H₂⁺ in a hard spheroid

Let r₁ and r₂ be the distances from z = −0.5 and z = 0.5 on the axis. An electron is kept to r₁ + r₂ < 2, with ψ = 0 on the boundary and H = −½∇² − 1/r₁ − 1/r₂, in atomic units. Enclose E, the lowest level with L_z = 2, in the 3D continuum.

Bounds are rounded outwards (lower ones down, upper ones up), as are the least and greatest ratios before they are added. Gaps come from the printed numbers.

Removing the wall and merging the charges gives E ≥ −2/9.

With ξ, η = (r₁ ± r₂) and ψ = (x + iy)² f(ξ)g(η), 2r₁r₂(H − ε)ψ/ψ = α(ξ) + β(η), where
  αf = (1 − ξ²)f″ − 6ξf′ − (½εξ² + 2ξ)f,
  βg = (η² − 1)g″ + 6ηg′ + ½εη²g.
For positive f and g that vanish at the wall, min α + min β ≥ 0 proves E ≥ ε, and max α + max β ≤ 0 proves E ≤ ε, since (H − ε)ψ/ψ then has one sign (Barta). Put ξ = 1 + t in f and η = 1 − 2t in g, with derivatives in t from now on. When a quotient's numerator and denominator are expanded in t^j(1 − t)^(n − j), it is a weighted mean of the ratios of their coefficients.

At ε = 17:
  αf = −(2t + t²)f″ − (6 + 6t)f′ − (10.5 + 19t + 8.5t²)f, and a finite α needs f″(1) = −4f′(1),
  f = (1 − t)(4 − 4t + t²) = 4 − 8t + 5t² − t³,
  α = (6 − 18t + 7.5t² + 15t³ − 8.5t⁴)/(4 − 4t + t²),
  with ratios 6/4 ≈ 1.500, 6/12 ≈ 0.500, −10.5/13 ≈ −0.808, 0/6 ≈ 0.000, 2/1 ≈ 2.000.
  βg = −(t − t²)g″ − (3 − 6t)g′ + (8.5 − 34t + 34t²)g,
  g = 2 + 5t − 9t³ + 2t⁴ + 3t⁵ − t⁶,
  β = (2 + 4.5t + 33t² − 170.5t³ + 290t⁴ − 150.5t⁵ − 108.5t⁶ + 136t⁷ − 34t⁸)/(2 + 5t − 9t³ + 2t⁴ + 3t⁵ − t⁶),
  with ratios 2/2 ≈ 1.000, 20.5/21 ≈ 0.976, 120.5/91 ≈ 1.324, 234/208 ≈ 1.125, 230/272 ≈ 0.846, 234/208 ≈ 1.125, 120.5/91 ≈ 1.324, 20.5/21 ≈ 0.976, 2/2 ≈ 1.000.
Since −0.81 + 0.84 > 0, E ≥ 17.

At ε = 20:
  αf = −(2t + t²)f″ − (6 + 6t)f′ − (12 + 22t + 10t²)f,
  f = (1 − t)(10 − 5t − 6t² + 5t³ − t⁴) = 10 − 15t − t² + 11t³ − 6t⁴ + t⁵,
  α = (−30 + 36t − 38t² + 26t³ + 12t⁴ − 28t⁵ + 10t⁶)/(10 − 5t − 6t² + 5t³ − t⁴),
  with ratios −30/10 ≈ −3.000, −144/55 ≈ −2.618, −308/119 ≈ −2.588, −366/131 ≈ −2.794, −228/78 ≈ −2.923, −78/24 ≈ −3.250, −12/3 ≈ −4.000.
  βg = −(t − t²)g″ − (3 − 6t)g′ + (10 − 40t + 40t²)g,
  g = 1 + 3t − t² − 4t³ + 2t⁴,
  β = (1 + 16t − 44t² − 24t³ + 212t⁴ − 240t⁵ + 80t⁶)/(1 + 3t − t² − 4t³ + 2t⁴),
  with ratios 1/1 ≈ 1.000, 22/9 ≈ 2.444, 51/29 ≈ 1.759, −20/42 ≈ −0.476, 51/29 ≈ 1.759, 22/9 ≈ 2.444, 1/1 ≈ 1.000.
Since −2.58 + 2.45 < 0, E ≤ 20.

Polynomials fitted to flatten α and β do better, and are checked exactly. Numerical solutions guide the fits and each ε. The ranges are taken at ε ≈ E, and gaps are relative to the rise 18.7 above the free level for charge 2.
degree | range of α | range of β | lower | upper | relative gap | seconds
2 | 19 | 1.4 | 15 | 38 | 1.2 | 0.2
3 | 2.6 | 1.4 | 17.0 | 25.2 | 0.44 | 0.2
4 | 0.76 | 0.088 | 18.05 | 19.01 | 0.051 | 0.2
6 | 0.0095 | 0.0030 | 18.455 | 18.469 | 7.5e-4 | 0.2
8 | 7.4e-5 | 6.7e-5 | 18.46194 | 18.46209 | 8.0e-6 | 0.2
11 | 3.5e-9 | 1.0e-6 | 18.4620158 | 18.4620170 | 6.4e-8 | 0.2
15 | 2.3e-13 | 9.8e-11 | 18.46201638098 | 18.46201638110 | 6.4e-12 | 0.3
α and β approach the separation constants −1.178 and 1.178 (uncertified).

Varying the wall's ξ:
wall's ξ | lower | upper
1.7 | 30.134532 | 30.134533
2 | 18.462016 | 18.462017
2.4 | 11.111182 | 11.111183
2.8 | 7.339826 | 7.339827